Weighted clusters for the spin-1/2 XXZ model on the three-dimensional Lieb lattice, Δ = −0.25

Spins 1/2 sit on the infinite three-dimensional Lieb lattice (a simple cubic lattice with an extra site on every bond). Its 3D cell has four sites (A, B1 to B3), and B1(0,1,0) is B1 shifted by (0,1,0) cells. Each cell's six bonds are equivalent, with J = 1: A–B1, A–B1(0,1,0), A–B2, A–B2(0,0,1), A–B3, A–B3(−1,0,0).
H = Σ J (SˣᵢSˣⱼ + SʸᵢSʸⱼ + Δ SᶻᵢSᶻⱼ) counts each bond once, with Δ = −0.25 and ħ = 1. Bound the ground-state energy per site, e.

Bounds are rounded outwards (lower ones down, upper ones up). Unless stated otherwise, gaps and percentages come from the printed numbers.

Let t be the mean of ⟨SˣSˣ + SʸSʸ⟩ over the bonds and z that of ⟨SᶻSᶻ⟩ over the bonds. Then e = 1.5 t − 0.375 z. One bond splits by its total Sᶻ, with levels −0.4375, 0.5625, −0.0625. Term by term, e ≥ −(3/2) × 0.4375 > −0.6563.

Any state bounds e from above. These repeat a unit along the given cell vectors, perhaps with commuting or disjoint gates on top, so that interval arithmetic can evaluate them on the infinite lattice.
optimized unit | repeated by | e ≤
four unentangled spins | (1,0,0) (0,1,0) (0,0,1) | −0.375 + 10⁻⁶
four spins with 6 commuting gates exp(−iθSᶻSᶻ), one a bond, in local axes | (1,0,0) (0,1,0) (0,0,1) | −0.3929
one 16-site cluster | (1,1,−1) (1,0,1) (1,−1,−1) | −0.3880
one 16-site cluster joined by four 4-site gates | (1,1,1) (1,1,−1) (1,−1,1) | −0.3945

For Anderson's cluster bound, spread one cell's total couplings, 6 for t and −1.5 for z, over the matching terms in a cluster, to make an operator W. Averaged over its symmetry copies, ⟨W⟩ = 4e in the ground state, so e ≥ λ/4 for its lowest eigenvalue λ. The weights can be tuned, and other terms added with weights that cancel over equivalent places, since neither changes that average. These are six of 35 clusters tried with tuned weights, each the best trade-off of bound and simplicity in its size range, except IV, picked as a weaker contrast:
I, A with four of its six neighbours: A, B2, B3, B2(0,0,1), B3(−1,0,0)
II, A with its six neighbours: A, B1, B2, B3, B1(0,1,0), B2(0,0,1), B3(−1,0,0)
III, A with its six neighbours and two further sites: A, B1, B1(0,1,0), A(0,−1,0), A(0,1,0), B2, B3, B2(0,0,1), B3(−1,0,0)
IV, a bond with two of its six neighbours and five further sites: A, B1, A(0,−1,0), B1(0,1,0), A(0,1,0), B1(0,−1,0), A(0,−2,0), B1(0,2,0), A(0,2,0)
V, B1 with its two neighbours and nine further sites: B1, A(0,−1,0), A, B1(0,−1,0), B2(0,−1,0), B3(0,−1,0), B2(0,−1,1), B3(−1,−1,0), B2, B3, B2(0,0,1), B3(−1,0,0)
VI, B1 with its two neighbours and ten further sites: B1, A, A(0,−1,0), B1(0,1,0), B1(0,−1,0), B2, B3, B2(0,−1,0), B2(0,0,1), B3(−1,0,0), B3(0,−1,0), B2(0,−1,1), B3(−1,−1,0)

The table has certified lower bounds on e, with the number of free weights in brackets. The gap is from a row's best bound to the best trial state's energy, relative to that energy's magnitude, 0.3945.
cluster | sites | bonds | equal weights | tuned weights | added pair terms | added four-site terms | gap | seconds
I | 5 | 4 | −0.4365 | none free | none free | none free | 11% | <0.1
II | 7 | 6 | −0.4177 | none free | none free | none free | 5.9% | 0.3
III | 9 | 8 | −0.4318 | −0.4132 (4) | −0.4130 (8) | −0.4130 (38) | 4.7% | 2
IV | 9 | 8 | −0.4580 | −0.4486 (6) | −0.4486 (18) | not run | 14% | 0.6
V | 12 | 11 | −0.4165 | −0.4099 (8) | −0.4082 (22) | not run | 3.5% | 3
VI | 13 | 12 | −0.4121 | −0.4070 (4) | −0.4054 (10) | not run | 2.8% | 3
On VI, tuned weights close 29% of the gap from −0.4121 and added pair terms 9.1%. The 7 sites of II beat the 9 of IV by 0.0309.

Number the sites of VI from 1 to 13. Each row's terms share its weight evenly.
for | terms | equal weight | mean in a ground state of that W | tuned weight
t | 1–2, 1–3 | 1 | −0.261 | 3.8
t | 2–4, 3–5 | 1 | −0.289 | 0.4
t | 2–6, 2–7, 2–9, 2–10, 3–8, 3–11, 3–12, 3–13 | 4 | −0.289 | 1.8
z | 1–2, 1–3 | −0.25 | −0.030 | −2.9
z | 2–4, 3–5 | −0.25 | −0.041 | 0.3
z | 2–6, 2–7, 2–9, 2–10, 3–8, 3–11, 3–12, 3–13 | −1 | −0.041 | 1.1
Equal weights let t be −0.289 on 2–6 but −0.261 on the equivalent 1–2. Tuning gives these two terms the weights 0.23 and 1.9, and both means become −0.280 in a mixture of the tuned W's lowest states. For total Sᶻ = 1/2, 3/2, 5/2, 7/2, 9/2, W's lowest levels are −1.6279, −1.6104, −1.5728, −1.5065, −1.3688, and no other sector goes below the least of them. With these rounded weights, interval Cholesky factorization proves W ≥ −1.6279, so e ≥ −0.4070.

That optimum still tells apart operators that the lattice makes equivalent. Added terms equalize the sets (a), (b) and (c) in turn, each the best of up to four tried, using five of the six further free weights.
set | added terms | mean just before its turn | weight
(a) | SˣSˣ + SʸSʸ on 1–6, 1–7, 1–8, 1–9, 1–10, 1–11, 1–12, 1–13 | 0.264 | −2.016
(a) | SˣSˣ + SʸSʸ on 4–6, 4–7, 4–9, 4–10, 5–8, 5–11, 5–12, 5–13 | 0.270 | 1.108
(a) | SˣSˣ + SʸSʸ on 6–7, 6–10, 7–9, 8–11, 8–13, 9–10, 11–12, 12–13 | 0.270 | 0.908
(b) | Sᶻ₁Sᶻ₆, Sᶻ₁Sᶻ₇, Sᶻ₁Sᶻ₈, Sᶻ₁Sᶻ₉, Sᶻ₁Sᶻ₁₀, Sᶻ₁Sᶻ₁₁, Sᶻ₁Sᶻ₁₂, Sᶻ₁Sᶻ₁₃ | −0.018 | −1.141
(b) | Sᶻ₄Sᶻ₆, Sᶻ₄Sᶻ₇, Sᶻ₄Sᶻ₉, Sᶻ₄Sᶻ₁₀, Sᶻ₅Sᶻ₈, Sᶻ₅Sᶻ₁₁, Sᶻ₅Sᶻ₁₂, Sᶻ₅Sᶻ₁₃ | −0.015 | 0.54
(b) | Sᶻ₆Sᶻ₇, Sᶻ₆Sᶻ₁₀, Sᶻ₈Sᶻ₁₁, Sᶻ₈Sᶻ₁₃, Sᶻ₇Sᶻ₉, Sᶻ₉Sᶻ₁₀, Sᶻ₁₁Sᶻ₁₂, Sᶻ₁₂Sᶻ₁₃ | −0.015 | 0.601
(c) | SˣSˣ + SʸSʸ on 1–4, 1–5 | 0.264 | −0.161
(c) | SˣSˣ + SʸSʸ on 6–9, 7–10, 8–12, 11–13 | 0.273 | 0.161
The six earlier weights are now 2.007, 1.347, 2.646, −0.673, −0.772, −0.055. With this rounding, W ≥ −1.6228, so e ≥ −0.4057, a gain of 0.0013. With unrounded weights, the three steps bring 42.6%, 45.5% and 11.9% of the gain. The table's −0.4054 comes from a separate certificate, with all ten free weights tuned to seven decimals.

The best lower bound is the table's entry for VI with added pair terms, whose certificate isn't printed. So −0.4054 ≤ e ≤ −0.3945, which is 0.0195 to 0.0304 below the unentangled state's −0.375. Quantum Monte Carlo on 864 sites at temperature 1/40 gives an uncertified −0.3965 ± 0.0001, 82% of the way from the lower bound to the upper.
uncertified mean | optimum of cluster VI | best trial state | difference × coefficient in e
t | −0.2789 | −0.2708 | 0.0122
z | −0.0345 | −0.0311 | −0.0013
The last column adds up to 0.0109, which is cluster VI's gap.

Retuning cluster V, without added terms, at other values of Δ gives these bounds, beside its uncertified means:
Δ | e ≥ | t | z
−0.85 | −0.3806 | −0.28 | −0.03
−0.65 | −0.3891 | −0.28 | −0.03
−0.45 | −0.3989 | −0.28 | −0.03
−0.05 | −0.4219 | −0.28 | −0.04
0.15 | −0.4348 | −0.28 | −0.04
0.55 | −0.4634 | −0.28 | −0.05
Used as a trial state at another Δ, the original ground state has energy e + (1.5 z)(Δ + 0.25), which can't be below that row's bound. Since e ≤ −0.3945, Δ = 0.55 gives z ≥ (−0.4634 + 0.3945)/1.2 ≥ −0.058 and Δ = −0.85 gives z ≤ (−0.3806 + 0.3945)/(−0.9) ≤ −0.015.